Intermediate Hamiltonians for the exponential well

In the continuum in three dimensions, H = −∇² + V(r) (ħ = 1, mass ½), with V(r) = −150e^(−r). Bound the lowest level E with ℓ = 2 and with ℓ = 3, by splitting off a solvable Coulomb Hamiltonian H₀ and projecting the rest on N functions. Errors, in brackets, are relative to the binding energy.

Bounds are rounded outwards (lower ones down, upper ones up), and the Sturmians' κ and Z in the safe direction. Errors come from the printed numbers.

Write H = H₀ + W with W > 0. By Cauchy–Schwarz, W ≥ Σ|i⟩(B⁻¹)ᵢⱼ⟨j| for any N functions, where Bᵢⱼ = ⟨i|1/W|j⟩. Bazley takes H₀'s lowest eigenstates, so the levels are bounded below by those of an N×N matrix, but capped at the first level of H₀ that is left out. Ritz's upper bound uses ⟨i|W|j⟩ in place of B⁻¹. Integrals and eigenvalues are enclosed in interval arithmetic, and errors are measured from the middle of a validated node count's interval. The tables give that matrix's lowest eigenvalue, the cap, and the resulting bounds.

For ℓ = 2, −52.9676726 < E < −52.9676725, and the next level is between −32.9659 and −32.9658. The base potential −59/r leaves W = 59/r − 150e^(−r). H₀'s levels begin −3481/36, −3481/64 and −34.81, and its first two reduced radial functions are r³e^(−59r/6) and (1 − 59r/24)r³e^(−59r/8). In the first, ⟨1/W⟩ ≈ 0.02201843, whose inverse 45.4165 replaces ⟨W⟩ ≈ 87.3870. For N = 2, with normalized functions, B ≈ [[0.02201843, −0.02304842], [−0.02304842, 0.1285848]] and B⁻¹ ≈ [[55.9063, 10.0210], [10.0210, 9.57321]].
N | matrix's lowest | cap | lower | Ritz | lower, next level
1 | −51.28 | −3481/64 | −54.4 (2.7%) | −9.3 (82%) | −54.4 (65%)
2 | −53.0243 | −34.81 | −53.025 (0.11%) | −52.954 (0.026%) | −34.9 (5.9%)
3 | −53.0117 | −3481/144 | −53.012 (0.084%) | −52.955 (0.024%) | −33.81 (2.6%)
4 | −53.0086 | −3481/196 | −53.009 (0.078%) | −52.957 (0.020%) | −33.26 (0.89%)
6 | −53.00104 | −3481/324 | −53.002 (0.065%) | −52.9601 (0.014%) | −33.038 (0.22%)
The cap sets the lower bound on E at N = 1.

The deeper base −130/r, tuned for N = 6, has the levels −4225/9, −4225/16 and −169. In its lowest state, ⟨1/W⟩ ≈ 0.0015088678, whose inverse 662.749 replaces ⟨W⟩ ≈ 811.029. For N = 2, with normalized functions, B ≈ [[0.00150887, −0.000592323], [−0.000592323, 0.00350652]] and B⁻¹ ≈ [[709.817, 119.903], [119.903, 305.437]].
N | matrix's lowest | cap | lower | Ritz | lower, next level
1 | 193.3 | −4225/16 | −265 (400%) | 342 (746%) | −265 (704%)
2 | −14.94 | −169 | −169 (219%) | 4.3 (108%) | −169 (413%)
3 | −48.89 | −4225/36 | −117.4 (122%) | −46.0 (13%) | −117.4 (256%)
4 | −52.9145 | −4225/49 | −86.3 (63%) | −52.83 (0.26%) | −86.3 (162%)
6 | −52.9677014 | −4225/81 | −52.967702 (0.000056%) | −52.96755 (0.00023%) | −52.2 (58%)
The cap sets the lower bound on E at N = 1, 2, 3 and 4.

Bound Coulomb states are not complete, but the Sturmians Sₙ, which are r³ e^(−κr) times Laguerre polynomials orthonormal in the weight 1/r, are. With a base −Z/r, they make H₀ + κ² diagonal, with entries 2κ(n + 3) − Z for n = 0, 1, …. Projecting W on Sₙ/r then proves E ≥ −κ² if that diagonal plus B⁻¹ is positive, and no omitted entry is negative. Any Z ≥ 56 keeps W positive, and Z is taken about as large as the omitted entries allow. The Ritz column uses its own κ, at which −κ² is its result. For N = 1, κ = 7.375 and Z = 59 give the entries −14.75 and 0, and B⁻¹ ≈ 15.6159 lifts the first to 0.87. For N = 2, κ = 7.2811 and Z = 72 give the entries −28.3134, −13.7512 and 0.811. Then B ≈ [[0.03263403, −0.009411604], [−0.009411604, 0.03972483]], and the sum [[4.57676, 7.79233], [7.79233, 13.2681]] has determinant 0.0045.
N | κ | Z | lower | Sturmian Ritz | time
1 | 7.375 | 59 | −54.4 (2.7%) | −45.4 (14%) | 70 ms
2 | 7.2811 | 72 | −53.015 (0.089%) | −52.63 (0.64%) | 0.1 s
3 | 7.278 | 87 | −52.9693 (0.0031%) | −52.909 (0.11%) | 0.2 s
4 | 7.277913 | 101 | −52.96802 (0.00066%) | −52.9652 (0.0047%) | 0.3 s
From below, these Sturmians don't beat the best result with six bound states.

For ℓ = 3, −39.291430 < E < −39.291429, and the next level is between −23.46 and −23.45. With the base −59/r, H₀'s levels begin −3481/64, −34.81 and −3481/144, and its first two reduced radial functions are r⁴e^(−59r/8) and (1 − 59r/40)r⁴e^(−59r/10). In the first, ⟨1/W⟩ ≈ 0.0846198, whose inverse 11.8176 replaces ⟨W⟩ ≈ 25.6634. For N = 2, with normalized functions, B ≈ [[0.0846198, −0.0594598], [−0.0594598, 0.186064]] and B⁻¹ ≈ [[15.2396, 4.87007], [4.87007, 6.93081]].
N | matrix's lowest | cap | lower | Ritz | lower, next level
1 | −42.57 | −34.81 | −42.6 (8.4%) | −28.7 (27%) | −34.9 (49%)
2 | −40.96 | −3481/144 | −41.0 (4.3%) | −38.37 (2.3%) | −26.1 (11%)
3 | −40.176 | −3481/196 | −40.18 (2.3%) | −38.92 (0.95%) | −26.0 (11%)
4 | −39.863 | −3481/256 | −39.87 (1.5%) | −39.08 (0.54%) | −25.6 (9.1%)
6 | −39.640 | −8.7025 | −39.64 (0.89%) | −39.17 (0.31%) | −25.1 (7.0%)

The deeper base −120/r, tuned for N = 6, has the levels −225, −144 and −100. In its lowest state, ⟨1/W⟩ ≈ 0.00354929, whose inverse 281.746 replaces ⟨W⟩ ≈ 338.332. For N = 2, with normalized functions, B ≈ [[0.00354929, −0.00137829], [−0.00137829, 0.00730692]] and B⁻¹ ≈ [[304.016, 57.3458], [57.3458, 147.674]].
N | matrix's lowest | cap | lower | Ritz | lower, next level
1 | 56.75 | −144 | −144 (266%) | 114 (390%) | −144 (514%)
2 | −27.27 | −100 | −100.0 (155%) | −19.3 (51%) | −100.0 (326%)
3 | −38.799 | −3600/49 | −73.5 (87%) | −38.2 (2.8%) | −73.5 (213%)
4 | −39.29021 | −56.25 | −56.3 (43%) | −39.2831 (0.021%) | −56.3 (140%)
6 | −39.291570 | −36 | −39.29157 (0.00036%) | −39.29052 (0.0023%) | −36.0 (53%)
The cap sets the lower bound on E at N = 1, 2, 3 and 4.

With Sturmians, the entries are 2κ(n + 4) − Z. For N = 1, κ = 6.283 and Z = 62.8 give the entries −12.536 and 0.03, and B⁻¹ ≈ 12.5395 lifts the first to 0.0035. For N = 2, κ = 6.2703 and Z = 75 give the entries −24.8376, −12.297 and 0.2436. Then B ≈ [[0.0389488, −0.00742553], [−0.00742553, 0.0392621]], and the sum [[1.79751, 5.03742], [5.03742, 14.1256]] has determinant 0.015.
N | κ | Z | lower | Sturmian Ritz | time
1 | 6.283 | 62.8 | −39.48 (0.48%) | −36.7 (6.6%) | 60 ms
2 | 6.2703 | 75 | −39.317 (0.065%) | −39.16 (0.33%) | 0.2 s
3 | 6.26858 | 87 | −39.2951 (0.0093%) | −39.245 (0.12%) | 0.3 s
4 | 6.268301 | 100 | −39.29160 (0.00043%) | −39.2823 (0.023%) | 0.4 s
From below, these Sturmians don't beat the best result with six bound states.